Moment bounds for a linear bridge between formally t₂g² and t₂g⁴ ions

The cluster has eight orbitals and 10 electrons, with model parameters in eV:
- ion A: orbitals xz, yz and xy at ε = −5, with xy raised by 1; U = 8, J = 1
- ligand L: orbitals x and y at ε = −6; U = 3, J = 0.6
- ion B: orbitals xz, yz and xy at ε = −20.5, with xy raised by 1; U = 8, J = 1
Each atom has Σ εᵢnᵢ + U Σ nᵢ↑nᵢ↓, plus Kanamori's (U − 5J/2)nᵢnⱼ − 2J Sᵢ·Sⱼ + J(c†ᵢ↑c†ᵢ↓cⱼ↓cⱼ↑ + h.c.) for each pair of its orbitals. The hopping −t Σσ (c†ᵢσ cⱼσ + h.c.) has t = 0.4 for A(xz)–L(x), A(yz)–L(y), B(xz)–L(x) and B(yz)–L(y).

E(S) is this finite model's lowest energy with total spin S, measured from −63 eV, the rounded minimum without hopping. Do high-degree operators on single atoms or bilinears between atoms give the better lower bound?

Bounds are rounded outwards (lower ones down, upper ones up). Gaps and percentages come from the printed numbers, and those marked ≤ are rounded up.

Writing n(s) for n electrons with spin s, the interacting atoms have these lowest energies at and near their fillings:
- A: 1(1/2) at −5; 2(0) at −3; 2(1) at −5; 3(1/2) at 3.586; 3(3/2) at 1
- L: 2(0) at −9.6; 2(1) at −10.8; 3(1/2) at −12; 4(0) at −12
- B: 3(1/2) at −42.914; 3(3/2) at −45.5; 4(0) at −44.562; 4(1) at −46; 5(1/2) at −41.5

Without hopping, a lowest state has 2(1) on A, 4(0) on L and 4(1) on B, at −5 − 12 − 46. With it, numerical eigenvectors give E(0) ≤ −0.07160, E(1) ≤ −0.07137, E(2) ≤ −0.07091 and E(3) ≤ 5.5815. For certified lower bounds we minimize ⟨H⟩ over symmetric moments that make ⟨X†Y⟩ positive semidefinite for X and Y in one list for the whole cluster, in a state annihilated by Σnᵢ − 10, by the total Sᶻ − S and S⁺, and by operators that lead to an impossible sector. The list always has 1, c, c† and the bilinears within each atom.

One route adds the bilinears between atoms, which gives the D, Q and G conditions. The other makes each interacting atom's density matrix positive, and adds the spin-½ parts of its cubic operators c†cc and quintic ones c†c†ccc, with adjoints, in which just one orbital, a hopping one, appears an odd number of times. For example, with A's orbitals numbered in order, the commutator of c₁↑ with that atom's energy is −5c₁↑ + 8n₁↓c₁↑ + 5n₂↑c₁↑ + 6n₂↓c₁↑ − S⁻₂c₁↓ + c†₁↓c₂↓c₂↑ + 5n₃↑c₁↑ + 6n₃↓c₁↑ − S⁻₃c₁↓ + c†₁↓c₃↓c₃↑. Spin dressing adds Sᶻc↑ + S⁻c↓, with an ion's spin and another atom's hopping electron.

constraints | moments for each S | seconds | E(0) ≥ | E(1) ≥ | E(2) ≥ | gap/|E(0)|
atomic density matrices | 119, 235, 235 | 0.9 | −0.204 | −0.188 | −0.0758 | 185%
those + cubic | 260, 517, 517 | 2.1 | −0.0919 | −0.0860 | −0.07097 | 28%
those + cubic + quintic | 1331, 2659, 2659 | 52 | −0.0894 | −0.0855 | −0.07097 | 25%
DQG | 157, 366, 366 | 1 | −0.0731 | −0.07149 | −0.07092 | 2.1%
DQG + atomic density matrices | 197, 445, 445 | 2.1 | −0.07189 | −0.07143 | −0.07092 | 0.41%
both routes | 1373, 2797, 2797 | 55 | −0.07179 | −0.07141 | −0.07092 | 0.27%
both + spin dressing | 1555, 3209, 3209 | 93 | −0.07169 | −0.07140 | −0.07092 | 0.13%

For the singlet, which hopping takes down to −0.0716 eV, the atomic route leaves 12 times the gap that DQG does. These are some uncertified optimal moments for S = 0, each rounded on its own, where a hop is Σσ (c†c + h.c.).

mean of | first row | with cubic | DQG | last row | trial state, symmetrized
electrons in A(xz) | 1.000 | 1.001 | 0.999 | 1.002 | 1.002
electrons in A(xy) | 0.000 | 0.000 | 0.0001 | 0.00007 | 0.00007
electrons in L(x) | 1.978 | 1.991 | 1.994 | 1.994 | 1.994
electrons in B(xz) | 1.522 | 1.508 | 1.506 | 1.504 | 1.504
electrons in B(xy) | 1.000 | 1.000 | 1.002 | 1.000 | 1.000
spin squared on A | 2.000 | 1.995 | 1.986 | 1.995 | 1.995
spin squared on B | 1.946 | 1.981 | 1.981 | 1.990 | 1.990
hop A(xz)–L(x) | 0.295 | 0.141 | 0.095 | 0.091 | 0.091
hop L(x)–B(xz) | 0.204 | 0.090 | 0.091 | 0.089 | 0.089
spin product of A and B | −1.956 | −1.981 | −1.979 | −1.988 | −1.988

Scaling every hopping changes the comparison as follows, leaving out rows with a trial energy above −0.005 eV.

S | factor | E(S) ≤ | with cubic | gap | DQG | gap
0 | 0.5 | −0.01787 | −0.0228 | 28% | −0.01803 | 0.90%
0 | 2 | −0.2878 | −0.3731 | 30% | −0.3045 | 5.8%
0 | 4 | −1.1685 | −1.610 | 38% | −1.289 | 10%
1 | 0.5 | −0.017862 | −0.0213 | 19% | −0.017885 | ≤0.13%
1 | 2 | −0.28444 | −0.3548 | 25% | −0.28541 | 0.34%
1 | 4 | −1.1299 | −1.545 | 37% | −1.1532 | 2.1%
2 | 0.5 | −0.017833 | −0.017837 | ≤0.03% | −0.017834 | ≤0.01%
2 | 2 | −0.27748 | −0.27829 | 0.29% | −0.27753 | ≤0.02%
2 | 4 | −1.03300 | −1.0509 | 1.7% | −1.03359 | 0.057%